Positive kernels for the spin-1 chain with XX couplings (1/r)(1/2)^(r − 1)

Each site n ∈ ℤ has a spin Sₙ of length 1 (ħ = 1), and

H = Σₙ Σᵣ J(r) (SˣₙSˣₙ₊ᵣ + SʸₙSʸₙ₊ᵣ),

with J(r) = (1/r)(1/2)^(r − 1) for every r ≥ 1. Bound the ground-state energy per site, e, with no cut-off on the range.

Bounds are rounded outwards (lower ones down, upper ones up), and each term of a lower bound is rounded down. Gaps and percentages come from the printed numbers.

For a block of ℓ adjacent spins with total spin T, let Q(ℓ) = (Tˣ)² + (Tʸ)² ≥ 0. Summed over positions, it holds each pair at distance r < ℓ with weight 2(ℓ − r), and each [(Sˣₙ)² + (Sʸₙ)²] with weight ℓ. Since J = 1, 1/4, 1/12, 1/32, 1/80, 1/192, … is convex, the numbers a(ℓ) = [J(ℓ − 1) − 2J(ℓ) + J(ℓ + 1)]/2 are positive: a(4) = 1/60, a(5) = 11/1920, a(6) ≈ 0.00216, a(7) ≈ 0.000860, …. Per site, the sum of a(ℓ)Q(ℓ) over ℓ ≥ 4 is ½G(0) [(Sˣₙ)² + (Sʸₙ)²] + Σᵣ G(r) [SˣₙSˣₙ₊ᵣ + SʸₙSʸₙ₊ᵣ], where G equals J for r ≥ 3 and continues inwards along a straight line, G(2) = 13/96, G(1) = 3/16 and G(0) = 23/96. G is called a positive kernel because this operator is nonnegative.

Taking that operator out of H leaves J − G = 13/16 at r = 1 and 11/96 at r = 2, and the self-energy −(23/192) [(Sˣₙ)² + (Sʸₙ)²]. This is the sum of the translates of

K = (13/32) (Sˣ₁Sˣ₂ + Sʸ₁Sʸ₂ + Sˣ₂Sˣ₃ + Sʸ₂Sʸ₃) + (11/96) (Sˣ₁Sˣ₃ + Sʸ₁Sʸ₃) − (23/576) [(Sˣ₁)² + (Sʸ₁)² + (Sˣ₂)² + (Sʸ₂)² + (Sˣ₃)² + (Sʸ₃)²],

and so at least K's lowest level per site. The sectors of K begin at −1.05374 for total Sᶻ = 0 (7 states), −0.986 for ±1 (6), −0.680 for ±2 (3) and −23/192 ≈ −0.120 for ±3 (1). So e ≥ −1.0538.

A matrix-product state of bond dimension 24, with blocks of over 49 spins bounded piecewise by Cauchy–Schwarz, gives e ≤ −0.943. It has ⟨Q(4)⟩ = 1.27, ⟨Q(5)⟩ = 2.08, ⟨Q(6)⟩ = 1.70, ⟨Q(7)⟩ = 2.42 and ⟨Q(12)⟩ = 2.92. Its Σ a(ℓ)⟨Q(ℓ)⟩ over 4 ≤ ℓ ≤ 49 is 0.040, which is 36% of the gap from −0.943 down to −1.0538.

Using only blocks with ℓ ≥ 6 gives G(0), …, G(4) ≈ 0.0490, 0.0417, 0.0344, 0.0271, 0.01979, so J − G ≈ 0.9583, 0.2156, 0.0562, 0.0115. Sharing each remaining term unevenly among its copies on five spins gives

K = 0.25 (Sˣ₁Sˣ₂ + Sʸ₁Sʸ₂) + 0.25 (Sˣ₂Sˣ₃ + Sʸ₂Sʸ₃) + 0.2083 (Sˣ₃Sˣ₄ + Sʸ₃Sʸ₄) + 0.25 (Sˣ₄Sˣ₅ + Sʸ₄Sʸ₅) + 0.15 (Sˣ₁Sˣ₃ + Sʸ₁Sʸ₃) − 0.0844 (Sˣ₂Sˣ₄ + Sʸ₂Sʸ₄) + 0.15 (Sˣ₃Sˣ₅ + Sʸ₃Sʸ₅) + 0.0281 (Sˣ₁Sˣ₄ + Sʸ₁Sʸ₄) + 0.0281 (Sˣ₂Sˣ₅ + Sʸ₂Sʸ₅) + 0.0115 (Sˣ₁Sˣ₅ + Sʸ₁Sʸ₅) + 0.05 [(Sˣ₁)² + (Sʸ₁)²] − 0.1 [(Sˣ₂)² + (Sʸ₂)²] + 0.0755 [(Sˣ₃)² + (Sʸ₃)²] − 0.1 [(Sˣ₄)² + (Sʸ₄)²] + 0.05 [(Sˣ₅)² + (Sʸ₅)²].

The lowest sectors of K begin at −0.97422 for total Sᶻ = 0, −0.969 for ±1, −0.919 for ±2 and −0.765 for ±3. So e ≥ −0.9743 − 0.0004 (rounding of the couplings) = −0.9747.

Below, couplings that fit in a cluster are bounded by minimizing over density matrices with equal left and right marginals. The longer ones are each set to their least value, about −1.414 J(r), or absorbed in a kernel that equals J at those distances. It is the straight line, or an optimized one that may hold any squares of weighted sums of 25 adjacent spins. A gap is the distance to −0.943 as a fraction of |e| ≈ 0.943.

spins | ΣJ beyond the cluster | bond by bond | gap | straight line | gap | optimized | gap | its time
3 | 0.14 | −1.116 | 18% | −1.034 | 9.7% | −1.012 | 7.3% | 0.07 s
4 | 0.053 | −1.095 | 16% | −1.007 | 6.8% | −0.998 | 5.8% | 0.1 s
5 | 0.022 | −0.985 | 4.5% | −0.973 | 3.2% | −0.969 | 2.8% | 0.5 s

Altogether −0.969 ≤ e ≤ −0.943. The lower bound comes from the table's optimized entry for five spins, by a separate certificate that is not printed. On five spins the optimized kernel leaves a gap of 0.026, 1.6 times smaller than the 0.042 from bounding far bonds one by one. The kernels there, and the uncertified means of SˣₙSˣₙ₊ᵣ + SʸₙSʸₙ₊ᵣ, are:

r | J | straight-line G | optimized G | mean with the optimized G | in the trial state
0 | – | 0.049 | 0.025 | – | –
1 | 1.0 | 0.042 | 0.011 | −1.144 | −1.106
2 | 0.25 | 0.034 | 0.005 | 0.931 | 0.831
3 | 0.083 | 0.027 | 0.004 | −0.931 | −0.723
4 | 0.031 | 0.020 | 0.006 | 1.144 | 0.647